Three-spin clusters in a Heisenberg magnet on an infinite decorated chain of four sites per cell

Site i has spin sᵢ and spin vector Sᵢ (ħ = 1). H is the sum of h over all shifts of the site numbers by multiples of 4. Enclose the ground-state energy per cell, e₀, for
  (a) h = 2S₁·S₂ + S₁·S₄ + S₂·S₇ + S₃·S₄ + S₃·S₅ + S₄·S₅, with all spins 1/2
  (b) h = S₁·S₂ + S₁·S₄ − S₂·S₇ + 4S₃·S₄ + S₃·S₅ − S₄·S₅, with all spins 1/2
  (c) h = S₁·S₂ + S₁·S₄ + 2S₂·S₇ + 3S₃·S₄ + 2S₃·S₅ + 3S₄·S₅, with all spins 1/2
  (d) h = S₁·S₂ + 2S₁·S₄ + S₂·S₇ + S₃·S₄ + 3S₃·S₅ + S₄·S₅, with all spins 1/2

Bounds are rounded outwards (lower ones down, upper ones up). Percentages come from the rounded numbers as printed.

(a) Giving each term its own lowest eigenvalue, e₀ ≥ −21/4. On the doublets of three spins ½, the swaps 2Sᵢ·Sⱼ + ½ act as reflections in mirrors 60° apart. So a cluster with couplings u, v, w has the levels −(u + v + w)/4 ± R/2, with R² = u² + v² + w² − uv − uw − vw, and a quartet at (u + v + w)/4. Translates of a term count as the same term. Split h into these parts:
  S₁·S₂ + S₁·S₄ has R² = 1 + 1 − 1 = 1, minimum −1
  S₁·S₂ + S₂·S₇ has R² = 1, minimum −1
  S₃·S₄ + S₃·S₅ + S₄·S₅ has R² = 1 + 1 + 1 − 1 − 1 − 1 = 0, minimum −3/4
The shared terms add up: 1 + 1 = 2 for S₁·S₂. So e₀ ≥ −11/4 = −2.75.

For an upper bound, take the state, repeated every four sites, with
  the singlets S₁·S₂ = S₃·S₄ = −3/4
A bond between separate factors of the state gives ⟨Sᵢᶻ⟩⟨Sⱼᶻ⟩. This gives ⟨h⟩ = 2·(−3/4) − 3/4 = −9/4 = −2.25.

Hence −2.75 ≤ e₀ ≤ −2.25, a gap of 22% of the trial energy's depth below the spectrum's mean (at 0). A ring of 12 sites gives −2.420 (uncertified).

(b) Term by term, e₀ ≥ −23/4. Split h into these parts:
  (1/3)S₁·S₂ + (1/6)S₁·S₄ has R² = 1/9 + 1/36 − 1/18 = 1/12, minimum −1/8 − √3/12
  (2/3)S₁·S₂ − S₂·S₇ has R² = 4/9 + 1 + 2/3 = 19/9, minimum 1/12 − √19/6
  (5/6)S₁·S₄ + (5/3)S₃·S₄ has R² = 25/36 + 25/9 − 25/18 = 25/12, minimum −5/8 − 5√3/12
  (7/3)S₃·S₄ + S₃·S₅ − S₄·S₅ has R² = 49/9 + 1 + 1 − 7/3 + 7/3 + 1 = 76/9, minimum −7/12 − √19/3
Here 1/3 + 2/3 = 1 for S₁·S₂; 1/6 + 5/6 = 1 for S₁·S₄; 5/3 + 7/3 = 4 for S₃·S₄. So e₀ ≥ −5/4 − √3/2 − √19/2 ≥ −4.2955.

For an upper bound, take the state, repeated every four sites, with
  the singlets S₁·S₂ = S₃·S₄ = −3/4
This gives ⟨h⟩ = −3/4 + 4·(−3/4) = −15/4 = −3.75.

Hence −4.2955 ≤ e₀ ≤ −3.75, a gap of 15% of the trial energy's depth below the spectrum's mean (at 0). A ring of 12 sites gives −3.966.

(c) Term by term, e₀ ≥ −9. Split h into these parts:
  S₁·S₂ + S₂·S₇ has R² = 1, minimum −1
  S₁·S₄ + S₄·S₅ has R² = 1, minimum −1
  S₂·S₇ + S₇·S₈ has R² = 1, minimum −1
  2S₃·S₄ + 2S₃·S₅ + 2S₄·S₅ has R² = 4 + 4 + 4 − 4 − 4 − 4 = 0, minimum −3/2
Here 1 + 1 = 2 for S₂·S₇; 1 + 2 = 3 for S₄·S₅, S₃·S₄. So e₀ ≥ −9/2 = −4.5.

For an upper bound, take the state, repeated every four sites, with
  the singlets S₂·S₇ = S₄·S₅ = −3/4
This gives ⟨h⟩ = 2·(−3/4) + 3·(−3/4) = −15/4 = −3.75.

Hence −4.5 ≤ e₀ ≤ −3.75, a gap of 20% of the trial energy's depth below the spectrum's mean (at 0). A ring of 12 sites gives −3.978.

(d) Term by term, e₀ ≥ −27/4. Split h into these parts:
  S₁·S₂ + S₁·S₄ has R² = 1, minimum −1
  S₂·S₇ + S₇·S₉ has R² = 1, minimum −1
  S₃·S₄ + S₃·S₅ + S₄·S₅ has R² = 0, minimum −3/4
  S₃·S₅ + S₅·S₈ has R² = 1, minimum −1
Here 1 + 1 = 2 for S₁·S₄; 1 + 1 + 1 = 3 for S₃·S₅. So e₀ ≥ −15/4 = −3.75.

For an upper bound, take the state, repeated every four sites, with
  S₇ + S₁₂ (spin 1) and S₂ + S₉ (spin 1) coupled to spin 0, with scalar product −2
In a group of sites at its largest spin p, Sᵢ acts as sᵢ/p times the group's spin, and an inner bond gives sᵢsⱼ. This gives ⟨h⟩ = 2·(−1/2) − 1/2 + 3·(−1/2) = −3.

Hence −3.75 ≤ e₀ ≤ −3, a gap of 25% of the trial energy's depth below the spectrum's mean (at 0). A ring of 12 sites gives −3.094.